Temple's bound for an excited level of LiH₆⁸⁺ as a piece of the triangular lattice

Nuclei 1–7, of charges 1, 1, 1, 3, 1, 1, 1, are fixed in the xy plane at (0,1), (1,0), (2,1), (3,0), (4,1), (5,2) and (6,1), with x in units of 0.5 and y in units of 0.5√3. An electron in ℝ³, at distances r₁, …, r₇ from them, has H = −½Δ − 1/r₁ − 1/r₂ − 1/r₃ − 3/r₄ − 1/r₅ − 1/r₆ − 1/r₇ in atomic units. We enclose the lowest level E that transforms like z under Cs, about the centroid, from a trial function's mean ⟨H⟩ and variance σ².

Bounds are rounded outwards (lower ones down, upper ones up), and gaps come from the printed numbers. Each basis's ⟨H⟩ and Eckart's numerator are rounded up, and ρ and Eckart's denominator down.

The point group is Cs, and no two sites are equivalent. The distances, which the sums use unrounded, are
site | to 1 | to 2 | to 3 | to 4 | to 5 | to 6 | to 7 | others' charge/distance, summed
1 | 0 | 1 | 1 | 1.73 | 2 | 2.65 | 3 | 4.94
2 | 1 | 0 | 1 | 1 | 1.73 | 2.65 | 2.65 | 6.33
3 | 1 | 1 | 0 | 1 | 1 | 1.73 | 2 | 7.08
4 | 1.73 | 1 | 1 | 0 | 1 | 2 | 1.73 | 4.65
5 | 2 | 1.73 | 1 | 1 | 0 | 1 | 1 | 7.08
6 | 2.65 | 2.65 | 1.73 | 2 | 1 | 0 | 1 | 4.83
7 | 3 | 2.65 | 2 | 1.73 | 1 | 1 | 0 | 4.94

All trial functions below have E's symmetry. If ρ is at most the next level of that symmetry, then ⟨(H−E)(H−ρ)⟩ ≥ 0, so E ≥ ⟨H⟩ − σ²/(ρ − ⟨H⟩) once ⟨H⟩ < ρ. Birman–Schwinger with N Sturmian shells on each of the 7 sites and a bounded tail certifies these floors under the first three such levels:
N | lowest | second | third | time
2 | −6.32 | −5.30 | −5.21 | 30 ms
4 | −5.01 | −3.70 | −3.51 | 30 ms
6 | −4.91 | −3.57 | −3.37 | 70 ms
8 | −4.90 | −3.55 | −3.35 | 0.3 s
10 | −4.891 | −3.547 | −3.344 | 1.4 s
So take ρ = −3.55.

Now give each site Gaussians with exponents 0.05×2.5ʲ, j = 0–16 for p, 0–7 for d and 2–5 for f, and keep their combinations of that symmetry; the interval integrals take 25 s. Temple uses the Ritz vector, and Lehmann's bound is Temple's maximized over the basis, which grows in j or in angular momentum, whichever gives the smaller σ². The split is the percentage of σ² within 0.05 of a site, from 0.05 to 0.5, and beyond 0.5 (uncertified).
basis | size | ⟨H⟩ | σ² ≤ | split | Temple | Lehmann | its gap/(−E)
p, j≤4 | 35 | −4.854 | 0.415 | 1/61/38 | −5.18 | −5.08 | 4.6%
p, j≤6 | 49 | −4.865 | 0.169 | 2/31/67 | −5.00 | −4.98 | 2.4%
pd, j≤6 | 147 | −4.8882 | 0.0370 | 11/77/12 | −4.916 | −4.912 | 0.49%
pd, j≤8 | 175 | −4.88842 | 0.00723 | 23/26/51 | −4.8939 | −4.8936 | 0.11%
pdf, j≤8 | 259 | −4.88867 | 0.00281 | 61/29/10 | −4.8908 | −4.8907 | 0.042%
pdf, j≤11 | 280 | −4.888675 | 0.000379 | 11/15/74 | −4.88896 | −4.88893 | 0.0052%
pdf, j≤16 | 315 | −4.888675 | 0.000341 | 1/16/83 | −4.88893 | −4.88890 | 0.0046%
In the last row Temple's bound is 0.000341/1.34 ≈ 0.00025 under ⟨H⟩, and beats the Sturmian floor −4.891.

Raising the top exponent from 76 to 1192 divides σ² by 7.4 and lifts Temple's bound by 0.0018, while the unrounded ⟨H⟩ moves by 2×10⁻⁶. In the row p, j≤4, Lehmann's vector cuts Temple's error, measured from −4.888675, 1.5-fold although only 77% of it is the wanted state; 18% is the last row's second Ritz state, at −3.55.

Leaving out some of the 315 functions moves the two unrounded bounds as follows:
left out | ⟨H⟩ rises by | Lehmann falls by
j>8 | 2.1×10⁻⁶ | 0.0017
exponents up to 0.125 | 6.9×10⁻⁶ | 3.1×10⁻⁵
d | 0.0081 | 0.034
f | 0.00025 | 0.0030
those on {1} | 5.1×10⁻⁵ | 0.00051
those on {2} | 0.00057 | 0.0019
those on {3} | 0.0011 | 0.011
those on {4} | 0.024 | 0.088
those on {5} | 0.00095 | 0.0040
those on {6} | 2.8×10⁻⁵ | 0.00022
those on {7} | 3.4×10⁻⁵ | 0.00027

The second level's floor from N = 2, −5.30, is under E itself and can't serve as ρ. With ρ = −3.7 from N = 4, Temple's last gap would be 0.00029 in place of 0.00025. Lehmann's method with two levels under ρ = −3.35 gives E ≥ −4.88888. Its floor for the second level of this symmetry, with the second Ritz value, puts that level in [−3.5469, −3.5456], which is [1.3417, 1.3433] above E. By Eckart's inequality, at most (⟨H⟩ − E)/(ρ − E) ≤ 0.00021/1.33 ≤ 0.00016 of the last Ritz vector's squared norm lies outside the true state. Altogether −4.88888 ≤ E ≤ −4.888675.